Young-diagram inequalities for an SU(3) strip with four sites, two triangles and one square per cell

For each n ∈ ℤ, the sites aₙ, bₙ, cₙ and dₙ have three states (colours), P swaps two sites, and

H = Σₙ [P(aₙ, bₙ) + P(aₙ, cₙ) + P(cₙ, bₙ₊₁) + P(bₙ, cₙ) + P(cₙ, aₙ₊₁) + P(bₙ, dₙ) + P(dₙ, aₙ₊₁)].

Bound the ground-state energy per cell, e, in exact rationals.

Bounds and percentage ranges are rounded outwards (lower ends down, upper ends up), but values after ≈ are rounded to the nearest. The gap and percentages come from the printed bounds.

Averaged over n, let x = ⟨P(aₙ, bₙ)⟩, y = ⟨P(aₙ, cₙ) + P(cₙ, bₙ₊₁)⟩/2, z = ⟨P(bₙ, cₙ) + P(cₙ, aₙ₊₁)⟩/2 and u = ⟨P(bₙ, dₙ) + P(dₙ, aₙ₊₁)⟩/2, so that e = x + 2y + 2z + 2u. A block here is two groups of sites, with one coupling inside each and one between them. The sum P(A) of all swaps in a group equals Σ(column − row) over the boxes of its Young diagram, which has at most three rows and is written by row lengths. The swaps across are P(A; B) = P(A ∪ B) − P(A) − P(B), and α⊗β → γ gives the diagrams of A, B and A ∪ B. A block's lowest level, averaged over its images under the lattice's symmetries, is a linear inequality on the means, and a linear program combines these.

Single bonds give x ≥ −1, y ≥ −1, z ≥ −1 and u ≥ −1, so e ≥ −1 − 2 − 2 − 2 = −7. Such blocks of three gain nothing in x, y, z and u alone.

Blocks of four sites:
- P(d₁, b₂, c₂; a₂) is least for [21]⊗[1] → [211], at −2 − 0 = −2, so x + y + u ≥ −2 (the last optimum had −3).
- P(c₁, c₂; a₂, b₂) is least for [11]⊗[2] → [211], at −2 + 1 − 1 = −2, tied with [2]⊗[11] → [211] and [2]⊗[2] → [22], so y + z ≥ −1 (was −2).
- P(b₁, a₂; c₁, d₁) is least for [11]⊗[2] → [211], at −2 + 1 − 1 = −2, tied with [2]⊗[11] → [211] and [2]⊗[2] → [22], so z + u ≥ −1 (was −2).
Then e = (x + y + u) + (y + z) + (z + u) ≥ −2 − 1 − 1 = −4. An optimal point is x = −1, y = −1/2, z = −1/2, u = −1/2. Such blocks of five or six gain nothing in x, y, z and u alone.

Bring in the uncoupled p = ⟨P(bₙ, aₙ₊₁)⟩, which must cancel in the end:
- P(c₁, d₁, b₂, c₂; a₂) is least for [22]⊗[1] → [221], at −2 − 0 = −2, tied with [31]⊗[1] → [311], so x + y + z + u ≥ −2 (was −5/2).
- P(b₁, c₁, d₁, b₂, c₂; a₂) is least for [32]⊗[1] → [321], at 0 − 2 = −2, tied with [41]⊗[1] → [411], so x + y + z + u + p ≥ −2.
- 2P(b₁, a₂; d₁) − P(b₁, a₂) is least for [11]⊗[1] → [111], at 2(−3 + 1) − (−1) = −3, tied with [2]⊗[1] → [21], so 4u − p ≥ −3.
Then e = (3/4)(x + y + z + u) + (1/4)(x + y + z + u + p) + (y + z) + (1/4)(4u − p) ≥ −3/2 − 1/2 − 1 − 3/4 = −15/4 = −3.75. An optimal point is x = −1/4, y = −3/4, z = −1/4, u = −3/4, p = 0.

All two-group blocks of up to six among seven consecutive sites (ordered a₁, b₁, c₁, d₁, a₂, …), with 16 unknowns, give e ≥ −3.6809 from 11 inequalities, a separate certificate that is not printed. The uncoupled p was picked with hindsight, by trying subsets of the means in this program's certificate.

From above, take products of antisymmetrized blocks. A swap is −1 inside one, and between blocks its mean is the chance of equal colours. Periods of 1, 2 and 3 cells were searched.
- Single sites, repeated every cell: give colour 1 to a₁, colour 2 to b₁ and colour 3 to c₁, d₁. Then x = 0, y = 0, z = 0 and u = 0, so e ≤ 0.
- Pairs, repeated every cell: antisymmetrize a₁b₁ in colours {1, 2}; give colour 3 to c₁, d₁. Then x = −1, y = 0, z = 0 and u = 0, so e ≤ −1.
- Up to three sites, repeated every cell: antisymmetrize a₁b₁c₁ in a singlet; give colour 1 to d₁. Then x = −1, y = (−1 + 1/3)/2 = −1/3, z = (−1 + 1/3)/2 = −1/3 and u = 1/3, so e ≤ −5/3 ≈ −1.6667.

Numerically, weighted clusters of 9 sites certify e ≥ −3.081 (0.7 s for the best cluster tried), and a matrix-product state of bond dimension 32 certifies e ≤ −2.732 (4 s). The gap between the rational bounds −3.6809 (from all two-group blocks) and −5/3 is 2.01, about 40% of the best upper bound's depth below the infinite-temperature energy of 7/3. By the numerical bounds, the rational lower bound's own error is 29 to 48% of that gap.

The matrix-product state has x = −0.8797, y = −0.2897, z = −0.3247, u = −0.3121 and p = 0.4601 (uncertified). Its excess over −15/4, which includes its own error, is the sum of each inequality's slack times its multiplier:

inequality | slack | multiplier | product
x + y + z + u ≥ −2 | 0.1938 | 3/4 | 0.1454
x + y + z + u + p ≥ −2 | 0.6539 | 1/4 | 0.1635
y + z ≥ −1 | 0.3856 | 1 | 0.3856
4u − p ≥ −3 | 1.2915 | 1/4 | 0.3229

These products, from the rounded means, add up to 1.0174.

With coupling J on the u bonds, e = x + 2y + 2z + 2Ju. Leaving out the uncoupled pairs, the inequalities above give:

J | optimal x, y, z, u | e ≥
0 to 1/2 | −1, −2/3, −1/3, 0 | −3
1/2 to 4 | 0, −1, 0, −1 | −2 − 2J